7 repelling beads joined by 11 springs

Classical beads a to g move in three dimensions. Each of the springs ab, ae, bc, be, bf, cd, cg, de, df, ef, fg has the energy r²/2, and each of the 21 pairs of beads adds 1/r, r being their distance. Springs can cross. Enclose the lowest energy E₀.

Bounds are rounded outwards (lower ones down, upper ones up), the best c down, and energies in other dimensions up. Gaps come from the printed bounds.

For any w > 0, 1/r ≥ m(w) − wr²/2 with m = (3/2)w^(1/3), and equality at w = 1/r³. Giving each pair a weight w leaves Σ m(w) plus a quadratic form in the positions, with the matrix Ω = L − L(w), where L is the springs' graph Laplacian and L(w) that of the weights. So Ω ⪰ 0 proves E₀ ≥ Σ m(w).

Equal weights. The degrees are 2, 4, 3, 3, 4, 4, 2, and det(λ − L) = λ(λ⁶ − 22λ⁵ + 194λ⁴ − 874λ³ + 2111λ² − 2574λ + 1225). Its lowest nonzero root, 1.336, must cover the eigenvalue 7w of L(w), so w = 0.1908 (rounded down) and E₀ ≥ 18.13.

Paths. There are 11, 9, 1 pairs at graph distances D = 1, 2, 3. Try w = c/D³. By Cauchy–Schwarz a pair's r² is at most D times the sum of r² along a shortest path, so it loads each spring there by c/D², shared equally among such paths. The eight heaviest loads, divided by c, are
bc: 1 + (8/3)/4 + (1/3)/9 = 1.7037
fg: 1 + (7/3)/4 + (2/3)/9 = 1.6574
de: 1 + (11/6)/4 = 1.4583
bf: 1 + (5/3)/4 + (1/3)/9 = 1.4537
ab: 1 + (3/2)/4 + (2/3)/9 = 1.4491
cd: 1 + (5/3)/4 = 1.4167
ae ef: 1 + (3/2)/4 + (1/3)/9 = 1.412
cg: 1 + (4/3)/4 + (1/3)/9 = 1.3704
Loads up to 1 keep Ω ⪰ 0, so c ≈ 0.5870. The unrounded c gives m ≈ 1.2559, 0.6280, 0.4186 and E₀ ≥ 19.88. Testing Ω directly allows c = 0.7, for 21.08.

Free weights. E is convex in the Gram matrix of the beads, so its minimum in 6 dimensions is easy to find, and its unrounded distances give the best w, here rounded down.
pairs | D | r | w | m
ab | 1 | 1.166 | 0.63 | 1.28589
ae | 1 | 1.133 | 0.686 | 1.32292
bc | 1 | 1.304 | 0.45 | 1.14946
be | 1 | 1.002 | 0.995 | 1.49750
bf | 1 | 1.155 | 0.649 | 1.29869
cd | 1 | 1.203 | 0.574 | 1.24660
cg | 1 | 1.145 | 0.666 | 1.30993
de | 1 | 1.173 | 0.619 | 1.27836
df | 1 | 1.071 | 0.814 | 1.40055
ef | 1 | 1.128 | 0.697 | 1.32995
fg | 1 | 1.247 | 0.515 | 1.20234
ac | 2 | 2.413 | 0.0712 | 0.62171
ad | 2 | 2.185 | 0.0958 | 0.68635
af | 2 | 1.995 | 0.125 | 0.75000
bd | 2 | 1.485 | 0.305 | 1.00970
bg | 2 | 1.912 | 0.143 | 0.78440
ce | 2 | 1.808 | 0.169 | 0.82932
cf | 2 | 1.289 | 0.467 | 1.16376
dg | 2 | 1.741 | 0.189 | 0.86082
eg | 2 | 2.295 | 0.0826 | 0.65326
ag | 3 | 3.019 | 0.0363 | 0.49666
Ω has the diagonal 0.356, 0.828, 0.603, 0.403, 0.751, 0.733, 0.368, and exact elimination finds only the positive pivots 0.356, 0.443, 0.08, 0.006, 0.009, 0.004. So E₀ ≥ 22.1781. Weights of 14 digits (<0.01 s) give 22.186187, and with the best of 150 descents in 3D,
22.186187 ≤ E₀ ≤ 22.186188.

Relative to the upper bound, the gap is 18% with equal weights, 10% with paths, 5.0% with the best c and under 0.0001% with free weights. The relaxed optimum spans 3 dimensions (numerically), with Σx² = 5.97, 1.37, 0.884 along its principal axes. The best energies found in 1D (25.5129) and in 2D (22.7198) obey the same bound.